Spectral gap of a quantum graph with 13 vertices and 19 wires

The wires are AK, BD, BG, CG, CH, DL, FH of length 1; AB, BE, DJ, EF, EG, EI, GJ, HJ of length 2; AC, CF, GI, IM of length 4. The Hamiltonian is −d²/dx², with ψ continuous and outgoing slopes that add up to zero at each vertex, so λ₁ = 0. Bound the gap λ₂. How far does it rise when two vertices are merged?

Bounds are rounded outwards (lower ones down, upper ones up). Percentages and ratios come from the printed bounds.

Cutting AK, DL or IM disconnects the graph, so rearrangement compares it only with an interval of the same length 39 (Nicaise): λ₂ ≥ π²/1521 ≥ 0.00648.

From above, take ψ linear on each wire, with A = −3, B = −2, C = −2, D = −2, E = 0, F = −2, G = −1, H = −2, I = 5, J = −2, K = −3, L = −2, M = 12.

wire | ℓ | ∫ψ′² | ∫ψ | ∫ψ²
AB | 2 | 1/2 | −5 | 38/3
AC | 4 | 1/4 | −10 | 76/3
AK | 1 | 0 | −3 | 9
BD | 1 | 0 | −2 | 4
BE | 2 | 2 | −2 | 8/3
BG | 1 | 1 | −3/2 | 7/3
CF | 4 | 0 | −8 | 16
CG | 1 | 1 | −3/2 | 7/3
CH | 1 | 0 | −2 | 4
DJ | 2 | 0 | −4 | 8
DL | 1 | 0 | −2 | 4
EF | 2 | 2 | −2 | 8/3
EG | 2 | 1/2 | −1 | 2/3
EI | 2 | 25/2 | 5 | 50/3
FH | 1 | 0 | −2 | 4
GI | 4 | 9 | 8 | 28
GJ | 2 | 1/2 | −3 | 14/3
HJ | 2 | 0 | −4 | 8
IM | 4 | 49/4 | 34 | 916/3
all | 39 | 83/2 | −6 | 1381/3

With its mean removed, λ₂ ≤ (83/2)/(1381/3 − (−6)²/39) = 3237/35834 ≤ 0.09034.

On all such functions, ∫ψ′² − 0.087∫ψ² has the diagonal (1.547, 2.826, 2.21, 2.384, 1.768, 1.547, 2.96, 2.384, 0.71, 1.326, 0.971, 0.971, 0.134) and the off-diagonals −1.0145 for ℓ = 1, −0.529 for ℓ = 2 and −0.308 for ℓ = 4. Of its pivots 1.55, 2.65, 2.14, 1.99, 1.64, 1.33, 1.47, 0.375, −0.446, 4.22, 0.396, 0.574, 0.0059, one is negative, so these functions' gap exceeds 0.087. The rest of a general ψ vanishes at the vertices, adds its energy without a cross term, and costs at least π²/16. By Cauchy–Schwarz, 1/λ₂ ≤ 1/0.087 + 16/π², so λ₂ ≥ 0.07624. Dividing the wires into equal elements, the same two arguments give:

length | nodes | lower | upper | width/upper | time
1 | 33 | 0.08075 | 0.08143 | 0.84% | 2 ms
1/2 | 72 | 0.08084 | 0.08102 | 0.22% | 4 ms
1/4 | 150 | 0.080866 | 0.080908 | 0.052% | 10 ms
1/8 | 306 | 0.080871 | 0.080883 | 0.015% | 60 ms

On a wire of length ℓ, a solution of energy k² is fixed by its end values, which allows an exact count. The number of levels below k² is Σ⌊kℓ/π⌋ plus the number of negative Gaussian pivots of the vertex matrix with diagonal Σ cot kℓ and off-diagonals −1/sin kℓ.

Here every kℓ is below π, so only the pivots count.

k | pivots, A to M | count
0.28438 | 5.45, 9.34, 7.53, 7.04, 5.82, 4.69, 5.22, 1.36, −1.43, 15.3, 1.42, 2.03, 2.2×10⁻⁵ | 1
0.28439 | 5.45, 9.34, 7.53, 7.04, 5.82, 4.69, 5.22, 1.36, −1.43, 15.3, 1.42, 2.03, −5.4×10⁻⁵ | 2

The count alone gives 0.0808719 ≤ λ₂ ≤ 0.0808777, and its lower bound is 12 times the first one.

Merging is one constraint, so the new gap lies between λ₂ and λ₃. The same count gives λ₃ ≤ 0.2066, and is repeated for eight of the 78 pairs, starting where the trial ψ differs most.

merged | trial ψ at its vertices | new λ₂ ≥ | new λ₂ ≤ | change of midpoint
A with M | −3, 12 | 0.17004 | 0.17005 | +110%
A with I | −3, 5 | 0.11827 | 0.11828 | +46%
E with I | 0, 5 | 0.11972 | 0.11973 | +48%
G with K | −1, −3 | 0.083111 | 0.083112 | +2.8%
C with K | −2, −3 | 0.081447 | 0.081448 | +0.71%
K with L | −3, −2 | 0.081252 | 0.081254 | +0.47%
C with J | −2, −2 | 0.080878 | 0.080879 | +0.005%
J with L | −2, −2 | 0.080880 | 0.080881 | +0.007%

Among these, the largest rise is 110%, for A with M.